Weighted clusters for a compass–Heisenberg-type model on a six-coordinated tetragonal net, K = (−1, −1), J = −0.2

Spins 1/2 with Pauli matrices σ = (X, Y, Z) sit on an infinite six-coordinated tetragonal net. Its 3D cell has four sites (A1 to A4), and A4(1,0,0) is A4 shifted by (1,0,0) cells. Each cell's twelve bonds form two symmetry classes:
class 1, K₁ = −1: x-bonds A1–A4(1,0,0), A1–A4(1,0,−1), A2–A3(0,−1,0), A2–A3(0,−1,−1) (making chains)
class 2, K₂ = −1: y-bonds A1–A2(0,0,−2), A1–A3(0,0,−2), A2–A4(0,0,2), A3–A4(0,0,2); z-bonds A1–A2, A1–A3, A2–A4, A3–A4 (making one-dimensional strands)
H = Σ K σᵞᵢσᵞⱼ + J Σ σᵢ·σⱼ counts each bond once, with J = −0.2. Here γ is the bond's own axis. Bound the ground-state energy per site, e.

Bounds are rounded outwards (lower ones down, upper ones up). Unless stated otherwise, gaps and percentages come from the printed numbers.

Let k₁, k₂ be the means of ⟨σᵞσᵞ⟩ over each class and c₁, c₂ those of ⟨σ·σ⟩ over each class. Then e = −k₁ − 2k₂ − 0.2 c₁ − 0.4 c₂. A symmetry that permutes the bonds' axes permutes X, Y and Z with them, by a rotation that includes time reversal if the permutation is odd. One bond is diagonal in Bell states, with levels 1.6, 0.8, −1.2, −1.2. Term by term, e ≥ −3 × 1.2 = −3.6000.

Any state bounds e from above. These repeat a unit along the given cell vectors, perhaps with commuting or disjoint gates on top, so that interval arithmetic can evaluate them on the infinite lattice.
optimized unit | repeated by | e ≤
four unentangled spins | (1,0,0) (0,1,0) (0,0,1) | −1.6 + 10⁻⁶
four spins with 12 commuting gates exp(−iθSᶻSᶻ), one a bond, in local axes | (1,0,0) (0,1,0) (0,0,1) | −1.7596
one 12-site cluster | (1,0,1) (0,1,2) (0,0,3) | −1.7433
one 12-site cluster joined by three 4-site gates | (1,0,0) (0,1,2) (0,0,3) | −1.7552

For Anderson's cluster bound, spread one cell's total couplings, −4 for k₁, −8 for k₂, −0.8 for c₁ and −1.6 for c₂, over the matching terms in a cluster, to make an operator W. Averaged over its symmetry copies, ⟨W⟩ = 4e in the ground state, so e ≥ λ/4 for its lowest eigenvalue λ. The weights can be tuned, and other terms added with weights that cancel over equivalent places, since neither changes that average. These are five of 38 clusters tried with tuned weights, each the best trade-off of bound and simplicity in its size range, except III, picked as a weaker contrast:
I, a hexagon: A1, A2, A1(0,0,2), A4(1,0,1), A1(0,0,1), A4(1,0,0)
II, A1 with its six neighbours and one further site: A1, A2, A3, A2(0,0,−2), A3(0,0,−2), A4, A4(1,0,0), A4(1,0,−1)
III, a class-2 square with four of its twelve neighbours: A1, A2, A4, A3, A2(0,1,0), A4(1,0,0), A1(−1,0,1), A3(0,−1,−1)
IV, a class-2 square with seven of its twelve neighbours: A1, A2, A4, A3, A4(0,0,2), A1(0,0,2), A2(0,0,−2), A3(0,0,−2), A1(−1,0,1), A2(0,1,0), A3(0,−1,−1)
V, a class-2 square with ten of its twelve neighbours: A1, A2, A4, A3, A4(0,0,2), A1(0,0,2), A2(0,0,−2), A3(0,0,−2), A1(−1,0,1), A4(1,0,0), A2(0,1,0), A3(0,−1,−1), A3(0,−1,0), A2(0,1,1)

The table has certified lower bounds on e, with the number of free weights in brackets. The gap is from a row's best bound to the best trial state's energy, relative to that energy's magnitude, 1.7596.
cluster | sites | bonds by class | equal weights | tuned weights | added pair terms | added four-site terms | gap | seconds
I | 6 | 4+2 | −2.6858 | −2.4688 (2) | −2.4292 (9) | −2.4281 (17) | 38% | 0.1
II | 8 | 2+8 | −2.3812 | −2.1742 (2) | −2.0051 (8) | −2.0008 (39) | 14% | 0.7
III | 8 | 4+4 | −2.7138 | none free | −2.1557 (4) | −2.1557 (7) | 23% | 0.5
IV | 11 | 3+12 | −2.3196 | −2.0674 (12) | −1.9610 (76) | not run | 11% | 32
V | 14 | 6+12 | −2.2498 | −2.0408 (8) | −1.9481 (71)* | not run | 11% | 56
A * marks a search that stopped early. On V, tuned weights close 43% of the gap from −2.2498 and added pair terms 19%.

Number the sites of V from 1 to 14. Each row's terms share its weight evenly.
for | terms | equal weight | mean in a ground state of that W | tuned weight
k₁ | 1–10, 3–9 | −4/3 | 0.394 | −2.01
k₁ | 2–12, 4–11 | −4/3 | 0.633 | −1
k₁ | 2–13, 4–14 | −4/3 | 0.633 | −0.99
k₂ | 1–2, 1–4, 2–3, 3–4 | −8/3 | 0.173 | −4.43
k₂ | 1–7, 1–8, 3–7, 3–8 | −8/3 | 0.880 | −1.73
k₂ | 2–5, 2–6, 4–5, 4–6 | −8/3 | 0.716 | −1.84
c₁ | 1–10, 3–9 | −4/15 | 0.882 | −0.33
c₁ | 2–12, 4–11 | −4/15 | 0.813 | −0.24
c₁ | 2–13, 4–14 | −4/15 | 0.813 | −0.23
c₂ | 1–2, 1–4, 2–3, 3–4 | −8/15 | 0.893 | −0.14
c₂ | 1–7, 1–8, 3–7, 3–8 | −8/15 | 0.909 | −0.73
c₂ | 2–5, 2–6, 4–5, 4–6 | −8/15 | 0.815 | −0.73
Equal weights let k₂ be 0.173 on 1–2 but 0.880 on the equivalent 1–7. Tuning gives these two terms the weights −1.1 and −0.43, and both means become 0.494 in a mixture of the tuned W's lowest states. With these rounded weights, interval Cholesky factorization proves W ≥ −8.1630, so e ≥ −2.0408.

That optimum still tells apart operators that the lattice makes equivalent. Added terms equalize the sets (a), (b) and (c) in turn, each the best of up to four tried, using eleven of the 63 further free weights.
set | added terms | mean just before its turn | weight
(a) | Y₁Y₃ | 0.274 | −0.35
(a) | Z₁Z₃ | 0.431 | 0.1
(a) | Y₂Y₄ | 0.275 | −0.53
(a) | Z₂Z₄ | 0.421 | −0.14
(a) | Y₅Y₆ | 0.808 | 0.53
(a) | Z₅Z₆ | 0.328 | −0.02
(a) | Y₇Y₈ | 0.811 | 0.45
(a) | Z₇Z₈ | 0.344 | −0.04
(b) | Z₁Z₁₃, Z₁Z₁₄, Z₃Z₁₃, Z₃Z₁₄ | 0.108 | −0.06
(b) | Y₆Y₁₁, Y₆Y₁₂, Y₅Y₁₁, Y₅Y₁₂ | 0.179 | 0.01
(b) | Y₇Y₁₀, Y₈Y₁₀, Y₇Y₉, Y₈Y₉ | 0.227 | 0.05
(c) | X₁X₁₃, X₁X₁₄, X₃X₁₃, X₃X₁₄ | 0.490 | 0.15
(c) | X₆X₁₁, X₆X₁₂, X₅X₁₁, X₅X₁₂ | 0.424 | −0.06
(c) | X₇X₁₀, X₈X₁₀, X₇X₉, X₈X₉ | 0.418 | −0.09
The twelve earlier weights are now −1.85, −1.1, −1.05, −3.88, −1.95, −2.17, −0.35, −0.28, −0.17, −0.42, −0.57, −0.61. With this rounding, W ≥ −7.8420, so e ≥ −1.9605, a gain of 0.0803. With unrounded weights, the three steps bring 97%, 1% and 2% of the gain. The table's −1.9481 comes from a separate certificate, with all 71 free weights tuned to seven decimals.

The best lower bound is the table's entry for V with added pair terms, whose certificate isn't printed. So −1.9481 ≤ e ≤ −1.7596, which is 0.1596 to 0.3481 below the unentangled state's −1.6. Diagonalizing 16 sites with periods (1,0,0) (0,1,0) (0,0,4) gives an uncertified −1.7974.
uncertified mean | optimum of cluster V | best trial state | difference × coefficient in e
k₁ | 0.5874 | 0.1529 | 0.4345
k₂ | 0.4249 | 0.5278 | −0.2058
c₁ | 0.7268 | 0.9262 | −0.0399
c₂ | 0.9083 | 0.9144 | −0.0024
The last column adds up to 0.1864, which differs from cluster V's gap of 0.1885 as its optimum's means are only approximate.

Retuning cluster IV, without added terms, at other values of J gives these bounds, beside its uncertified means:
J | e ≥ | k₁ | k₂ | c₁ | c₂
−0.8 | −3.6878 | 0.52 | 0.46 | 0.93 | 0.95
−0.6 | −3.1294 | 0.53 | 0.47 | 0.91 | 0.93
−0.4 | −2.5858 | 0.54 | 0.49 | 0.88 | 0.89
0 | −1.6120 | 0.57 | 0.52 | 0.57 | 0.52
0.2 | −1.4457 | 0.55 | 0.49 | 0.22 | 0.11
0.6 | −1.6415 | 0.04 | 0.24 | −0.88 | −0.50
Used as a trial state at another J, the original ground state has energy e + (c₁ + 2c₂)(J + 0.2), which can't be below that row's bound. Since e ≤ −1.7596, J = 0.2 gives c₁ + 2c₂ ≥ (−1.4457 + 1.7596)/0.4 ≥ 0.784.